What does it cost to align the spins of U²⁴⁺?

The uranium ion U²⁴⁺ has 68 electrons and a fixed nucleus, with H = Σᵢ(−½∇ᵢ² − 92/rᵢ) + W (continuum, nonrelativistic, atomic units), where W sums 1/rᵢⱼ over 2278 pairs. Bound the lowest energy E(S) at total spin S = 0, 5, 10, 15, 20, 26, 29, 33 and 34, and compare it with the ground state's, E₀.

Bounds, including those on the percentage cost of full polarization, are rounded outwards (lower ones down, upper ones up). Gaps and percentages come from the printed numbers.

The Hartree–Fock determinant [Xe] 4f¹⁴ ¹S gives E₀ ≤ −25448. A multiplet of spin S or more has a component with 34 + S electrons up and 34 − S down, which fill levels separately. Without W, shell n holds n² of each at −4232/n²:

S | up, by shell | down, by shell | Σ 1/(2n²) | E(S) ≥
0 | 1 + 4 + 9 + 16 + 4 | 1 + 4 + 9 + 16 + 4 | 104/25 | −35211
5 | 1 + 4 + 9 + 16 + 9 | 1 + 4 + 9 + 15 | 3319/800 | −35116
10 | 1 + 4 + 9 + 16 + 14 | 1 + 4 + 9 + 10 | 1637/400 | −34639
15 | 1 + 4 + 9 + 16 + 19 | 1 + 4 + 9 + 5 | 3229/800 | −34163
20 | 1 + 4 + 9 + 16 + 24 | 1 + 4 + 9 | 199/50 | −33687
26 | 1 + 4 + 9 + 16 + 25 + 5 | 1 + 4 + 3 | 269/72 | −31623
29 | 1 + 4 + 9 + 16 + 25 + 8 | 1 + 4 | 65/18 | −30565
33 | 1 + 4 + 9 + 16 + 25 + 12 | 1 | 19/6 | −26803
34 | 1 + 4 + 9 + 16 + 25 + 13 | 0 | 193/72 | −22689

This already excludes S = 34 for the ground state. Smearing the 68 electrons to Gaussians of width s lowers their repulsion, and their difference from a screening charge (charges q shaped like exp(−r²/a²)) has a positive Coulomb energy. Dropping that square gives Onsager's inequality W ≥ Σᵢu(rᵢ) − D, with u(r) = maxₛ[Σq erf(r/√(a² + s²))/r − 1/(√(2π)s)] and D = ΣΣqq′/√(π(a² + a′²)). That leaves independent electrons, whose lowest levels we add up. In −½∇² − 92/r + u with no condition on the spin, (q, a) = (3.2, 0.021), (12.9, 0.075), (29.2, 0.22), (22.3, 0.46) gives D ≤ 8273.23 and, per electron, the lower bounds 1s² −3744.95, 2s² −673.65, 2p⁶ −654.43, 3s² −188.33, 3p⁶ −178.55, 3d¹⁰ −159.80, 4s² −64.36, 4p⁶ −59.73, 4d¹⁰ −50.95, 4f¹⁴ −38.78, 5s² −29.21, 5p⁶ −27.23, so E₀ ≥ −17571.06 − 8273.23 ≥ −25845.

Refitting the screening for each S, and taking a determinant of that spin, brackets each excitation energy:

S | determinant | E(S) ≤ | E(S) ≥ | E(S) − E₀
0 | [Xe] 4f¹⁴ | −25448 | −25845 | 0 to 397
5 | [Kr] 4d¹⁰ 4f¹³ 5s 5p³ 5d⁵ | −25420 | −25813 | 0 to 425
10 | [Kr] 4d¹⁰ 4f⁸ 5s 5p³ 5d⁵ 5f⁵ | −25321 | −25702 | 0 to 524
15 | [Kr] 4d⁶ 4f⁷ 5s 5p³ 5d⁵ 5f⁷ 6s 6p² | −25150 | −25517 | 0 to 695
20 | [Ar] 3d¹⁰ 4s 4p³ 4d⁵ 4f⁷ 5s 5p³ 5d⁵ 5f⁷ 5g⁷ 6s | −24906 | −25256 | 192 to 939
26 | [Ne] 3s² 3p⁵ 3d⁵ 4s 4p³ 4d⁵ 4f⁷ 5s 5p³ 5d⁵ 5f⁷ 5g⁹ 6s 6p³ 6d | −23904 | −24213 | 1235 to 1941
29 | [Ne] 3s 3p³ 3d⁵ 4s 4p³ 4d⁵ 4f⁷ 5s 5p³ 5d⁵ 5f⁷ 5g⁹ 6s 6p³ 6d⁴ | −23313 | −23598 | 1850 to 2532
33 | 1s² 2s 2p³ 3s 3p³ 3d⁵ 4s 4p³ 4d⁵ 4f⁷ 5s 5p³ 5d⁵ 5f⁷ 5g⁹ 6s 6p³ 6d⁵ 6f³ | −20471 | −20692 | 4756 to 5374
34 | 1s 2s 2p³ 3s 3p³ 3d⁵ 4s 4p³ 4d⁵ 4f⁷ 5s 5p³ 5d⁵ 5f⁷ 5g⁹ 6s 6p³ 6d⁵ 6f⁴ | −16626 | −16811 | 8637 to 9219

Here are the certificates for four of these rows. For S = 15, (q, a) = (3.1, 0.021), (11.4, 0.071), (25.1, 0.19), (27.9, 0.55) and D ≤ 7572.41 (the unrounded sum of self-energies near 183, 730, 1323, 565 and cross terms near 539, 459, 177, 1592, 647, 1358). For S = 20, (q, a) = (2.5, 0.019), (8.8, 0.06), (23.5, 0.16), (32.8, 0.53) and D ≤ 7360.47 (the unrounded sum of self-energies near 131, 515, 1377, 810 and cross terms near 394, 411, 174, 1366, 611, 1571). For S = 29, (q, a) = (2.6, 0.019), (10.1, 0.064), (19.5, 0.21), (35, 0.57) and D ≤ 6228.27 (the unrounded sum of self-energies near 142, 636, 722, 857 and cross terms near 444, 271, 180, 1012, 695, 1268). For S = 34, (q, a) = (3, 0.032), (11.1, 0.11), (26, 0.3), (27.8, 0.71) and D ≤ 5206.31 (the unrounded sum of self-energies near 112, 447, 899, 434 and cross terms near 328, 292, 132, 1019, 485, 1058). Lower bounds on the filled levels:

subshell | S = 15 | S = 20 | S = 29 | S = 34
1s | 1↑ 1↓ −3760.40 | 1↑ 1↓ −3767.19 | 1↑ 1↓ −3810.70 | 1↑ −3915.64
2s | 1↑ 1↓ −688.25 | 1↑ 1↓ −694.16 | 1↑ 1↓ −733.49 | 1↑ −786.90
2p | 3↑ 3↓ −669.09 | 3↑ 3↓ −675.22 | 3↑ 3↓ −715.82 | 3↑ −777.09
3s | 1↑ 1↓ −201.75 | 1↑ 1↓ −206.22 | 1↑ −231.97 | 1↑ −254.06
3p | 3↑ 3↓ −192.09 | 3↑ 3↓ −196.70 | 3↑ −223.72 | 3↑ −248.11
3d | 5↑ 5↓ −173.63 | 5↑ 5↓ −178.52 | 5↑ −208.77 | 5↑ −236.47
4s | 1↑ 1↓ −73.78 | 1↑ −76.32 | 1↑ −87.95 | 1↑ −97.18
4p | 3↑ 3↓ −69.21 | 3↑ −71.82 | 3↑ −83.83 | 3↑ −93.74
4d | 5↑ 1↓ −60.65 | 5↑ −63.40 | 5↑ −76.35 | 5↑ −87.04
4f | 7↑ −49.14 | 7↑ −52.16 | 7↑ −66.85 | 7↑ −77.36
5s | 1↑ −32.94 | 1↑ −33.61 | 1↑ −38.36 | 1↑ −42.24
5p | 3↑ −30.85 | 3↑ −31.52 | 3↑ −36.30 | 3↑ −40.35
5d | 5↑ −27.04 | 5↑ −27.69 | 5↑ −32.56 | 5↑ −36.69
5f | 7↑ −22.17 | 7↑ −22.79 | 7↑ −27.70 | 7↑ −31.48
5g | empty | 7↑ −17.81 | 9↑ −21.85 | 9↑ −24.94
6s | 1↑ −18.29 | 1↑ −18.48 | 1↑ −20.38 | 1↑ −21.67
6p | 2↑ −17.30 | empty | 3↑ −19.37 | 3↑ −20.70
6d | empty | empty | 4↑ −17.57 | 5↑ −18.84
6f | empty | empty | empty | 4↑ −16.30

So E(15) ≥ −17943.65 − 7572.41 ≥ −25517, E(20) ≥ −17895.06 − 7360.47 ≥ −25256, E(29) ≥ −17368.80 − 6228.27 ≥ −23598 and E(34) ≥ −11604.40 − 5206.31 ≥ −16811. As −25256 > −25448, every ground state of U²⁴⁺ has S ≤ 19. S = 15 is not excluded: its determinant is 298 above the best one, but its gap is 367. Between neighbouring rows the bounds prove E(20) < E(26), E(26) < E(29), E(29) < E(33) and E(33) < E(34).

Each gap, split by evaluating the steps in the determinant, against its exchange energy X (uncertified):

S | gap | smearing loss | dropped square | the rest | X | gap/X
0 | 397 | 173 | 220 | 4 | 409 | 0.97
5 | 393 | 171 | 218 | 4 | 409 | 0.96
10 | 381 | 166 | 212 | 3 | 403 | 0.95
15 | 367 | 159 | 205 | 3 | 397 | 0.92
20 | 350 | 150 | 197 | 3 | 399 | 0.88
26 | 309 | 130 | 177 | 2 | 379 | 0.82
29 | 285 | 118 | 165 | 2 | 375 | 0.76
33 | 221 | 89 | 130 | 2 | 346 | 0.64
34 | 185 | 68 | 116 | 1 | 323 | 0.57

From S = 0 to 34 the antiparallel pairs, which no Fermi hole keeps apart, go from 1156 to 0, and the smearing loss from 42% to 21% of X. Full polarization costs between 33.9% and 35.7% of the total binding energy.